Moment hierarchy for the spin-1/2 Heisenberg model on the bilayer Shastry–Sutherland lattice, J = (1, 1, 1)

Spins 1/2 sit on the infinite bilayer Shastry–Sutherland lattice. Its 2D cell has eight sites (A1 to A8), and A2(0,1) is A2 shifted by (0,1) cells. Each cell's 24 bonds form three symmetry classes:
class 1, J₁ = 1: A1–A2, A1–A2(0,1), A1–A3, A1–A3(−1,0), A2–A4, A2–A4(−1,0), A3–A4, A3–A4(0,1), A5–A6, A5–A6(1,0), A5–A8, A5–A8(0,−1), A6–A7, A6–A7(0,−1), A7–A8, A7–A8(−1,0) (in a layer, making separate nets)
class 2, J₂ = 1: A1–A4(−1,1), A2–A3, A5–A7(1,−1), A6–A8 (in a layer, making dimers)
class 3, J₃ = 1: A1–A7, A2–A6, A3–A8, A4–A5 (rungs, making dimers)
H = Σ J Sᵢ·Sⱼ counts each bond once, with ħ = 1. Bound the ground-state energy per site, e.

Bounds and proved ranges are rounded outwards (lower ends down, upper ends up), and a tiny safety margin can shift even round values. Gaps and percentages come from the printed numbers.

Let c₁, c₂, c₃ be the means of ⟨S·S⟩ over each class. Then e = 2c₁ + 0.5 c₂ + 0.5 c₃. Squares give a first bound. Their four-spin terms cancel by S×S = iS, and an unbonded pair is given its extreme S·S.
Let S be A1's spin, and L₁ the sum over A2, A2(0,1), A3, A3(−1,0), L₂ the spin of A4(−1,1) and L₃ the spin of A7. For U = −3.28 S − 0.46 L₁ − 0.41 L₂ − 0.5 L₃ + iS×(0.92 L₁ + 0.82 L₂ + L₃) and V = 1.64 + S·(0.92 L₁ + 0.82 L₂ + L₃),
  0 ≤ U†·U + V² = 10.7584 + 10.3776 S·L₁ + 9.4136 S·L₂ + 11.12 S·L₃ + 0.8464 L₁² + 1.5088 L₁·L₂ + 1.84 L₁·L₃ + 0.6724 L₂² + 1.64 L₂·L₃ + L₃².
On average S·L₁ = 4c₁, S·L₂ = c₂, S·L₃ = c₃, L₁² ≤ 5.5 + 2c₂, L₁·L₂ ≤ 0.5 + 2c₁, L₁·L₃ ≤ 1, L₂² = 0.75, L₂·L₃ ≤ 0.25 and L₃² = 0.75, so 44.528 c₁ + 11.1064 c₂ + 11.12 c₃ ≥ −19.6723.
Multiplying by 0.04492 gives e ≥ −0.88368 + R, with the remainder R = −0.0002 c₁ + 0.00111 c₂ + 0.00049 c₃ (rounded away from zero). Since c₁ ≤ 1/4, c₂ ≥ −3/4 and c₃ ≥ −3/4, R ≥ −0.00125. So e ≥ −0.8850.

Any state bounds e from above. These repeat a unit along the given cell vectors, perhaps with commuting or disjoint gates on top, so that interval arithmetic can evaluate them on the infinite lattice.
optimized unit | repeated by | e ≤
eight unentangled spins | (1,0) (0,1) | −0.5 + 10⁻⁶
eight spins with 24 commuting gates exp(−iθSᶻSᶻ), one a bond, in local axes | (1,0) (0,1) | −0.6551
one 16-site cluster | (1,0) (0,2) | −0.6370
one 16-site cluster joined by four 4-site gates | (1,0) (0,2) | −0.6821

The matrix ⟨P†Q⟩ over any list of operators is positive semidefinite in every state. A ground state averaged over symmetries keeps its energy, so entries can be equated under translations and 16 point operations, and many vanish or coincide by spin symmetries and time reversal. Optimizing over the remaining entries, or moments, is a semidefinite program, whose dual certificate is verified in interval arithmetic. The list is centred on A1, with 1 included, and reach is the sum of an operator's sites' distances from the centre, in bonds. For example, with A1, A2, A4(−1,1) as sites 0 to 2, the matrix's real part, summed over components, includes
P \ Q | S₀ | S₁ | S₂ | iS₀×S₁ | iS₀×S₂
S₀ | 3/4 | c₁ | c₂ | −c₁ | −c₂
S₁ | c₁ | 3/4 | ⟨S₁·S₂⟩ | c₁ | 0
S₂ | c₂ | ⟨S₁·S₂⟩ | 3/4 | 0 | c₂
iS₀×S₁ | −c₁ | c₁ | 0 | 3/8 − (1/2)c₁ | (1/2)⟨S₁·S₂⟩
iS₀×S₂ | −c₂ | 0 | c₂ | (1/2)⟨S₁·S₂⟩ | 3/8 − (1/2)c₂

rung | operators added (how many) | moments | e ≥ | relative gap to −0.6821 | uncertified c₁, c₂, c₃ | seconds
1 | Sᵢ to reach 1 (7) | 9 | −1.5001 | 120% | −0.750, 0.748, −0.750 | <0.1
2 | Sᵢ to reach 3 (50) | 68 | −1.5001 | 120% | −0.750, 0.749, −0.750 | <0.1
3 | Sᵢ·Sⱼ on bonds to reach 4 (45) | 206 | −0.9941 | 46% | −0.368, 0.018, −0.533 | <0.1
4 | Sᵢ×Sⱼ on bonds to reach 3 (33) | 390 | −0.7424 | 8.8% | −0.284, 0.023, −0.371 | 0.2
5 | rank-2 SᵢSⱼ on bonds to reach 3 (33) | 390 | −0.7424 | 8.8% | −0.284, 0.023, −0.371 | 0.2
6 | products of spins two steps apart to reach 2 (84) | 1069 | −0.7328 | 7.4% | −0.276, 0.010, −0.373 | 0.8
7 | three-spin products to reach 2 (60) | 1337 | −0.7288 | 6.8% | −0.280, 0.042, −0.378 | 2
8 | Sᵢ to reach 4 (87); Sᵢ·Sⱼ on bonds to reach 6 (114); Sᵢ×Sⱼ on bonds to reach 4 (45); rank-2 SᵢSⱼ on bonds to reach 4 (45); products of spins two steps apart to reach 3 (156); three-spin products to reach 3 (160) | 4368 | −0.7204 | 5.6% | −0.285, 0.077, −0.377 | 39
Rank 2 is the symmetric traceless part of the tensor product, and pairs two steps apart get all three products. Three-spin products live on connected triples, as Sᵢ(Sⱼ·Sₖ) and Sᵢ·(Sⱼ×Sₖ). The levels of a three-arm star require 2c₁ + c₃ ≥ −1.25, but rungs 1, 2 and 3 have −2.250, −2.250 and −1.269. Rung 4 has −0.939.

Starting from rung 7's −0.7288, each group of operators is either dropped or extended by one shell, and the extensions' gains were used to choose rung 8:
operators | e ≥ if dropped | next reach (how many) | moments | e ≥ if extended
Sᵢ | −0.7479 | 4 (87) | 2124 | −0.7280
Sᵢ·Sⱼ on bonds | −0.7294 | 5 (93) | 1767 | −0.7285
Sᵢ×Sⱼ on bonds | −0.7430 | 4 (45) | 1560 | −0.7287
rank-2 SᵢSⱼ on bonds | −0.7288 | 4 (45) | 1560 | −0.7288
products of spins two steps apart | −0.7385 | 3 (156) | 2055 | −0.7267
three-spin products | −0.7328 | 3 (160) | 1867 | −0.7244
Dropping Sᵢ costs most, 0.0191 or 41% of that rung's gap. Of the extensions that were run, that of three-spin products gains most, 0.0044 or 9.4% of that rung's gap. Adding Sᵢ·Sⱼ on bonds gained 0.506 at first, but only 0.0006 of that is lost by dropping them now.

Rung 8 raises the −0.8850 worked out above to −0.7204, with a separate certificate that isn't printed. So −0.7204 ≤ e ≤ −0.6821, which is 0.1821 to 0.2204 below the unentangled state's −0.5. Diagonalizing 16 sites with periods (1,1) (1,−1) gives an uncertified −0.7206, which the lower bound rules out for the infinite lattice. Minimizing and maximizing a mean under rung 7 and e ≤ −0.6821 bounds it too.
symmetry-averaged mean | rung 8, uncertified | best trial state | proved range
c₁ | −0.285 | −0.298 | −0.347 to −0.158
c₂ | 0.077 | 0.178 | −0.265 to 0.237
c₃ | −0.377 | −0.349 | −0.573 to −0.155
S·S on A1–A4(−1,0) (2 steps) | 0.154 | not run | −0.022 to 0.240
S·S on A1–A6 (2 steps) | 0.182 | not run | 0.054 to 0.239
S·S on A1–A5(−1,0) (3 steps) | −0.157 | not run | −0.321 to 0.089
S·S on A1–A5 (3 steps) | −0.177 | not run | not run
S·S on A1–A6(1,0) (4 steps) | 0.152 | not run | not run

At other values of J₂, rung 7 and a state with commuting gates, its repeating unit and angles chosen afresh for each row, give these bounds, beside the rung's uncertified means:
J₂ | e ≥ | e ≤ | relative gap | c₁ | c₂ | c₃ | S·S on A1–A4(−1,0)
0.25 | −0.7890 | −0.7346 | 7.4% | −0.32 | 0.20 | −0.34 | 0.21
0.5 | −0.7646 | −0.7078 | 8.0% | −0.32 | 0.19 | −0.34 | 0.20
0.75 | −0.7427 | −0.6813 | 9.0% | −0.31 | 0.16 | −0.36 | 0.19
1.25 | −0.7314 | −0.6293 | 16% | −0.24 | −0.08 | −0.40 | 0.10
1.5 | −0.7493 | −0.6173 | 21% | −0.19 | −0.21 | −0.42 | 0.06
2 | −0.8403 | −0.7499 | 12% | −0.08 | −0.51 | −0.35 | 0.02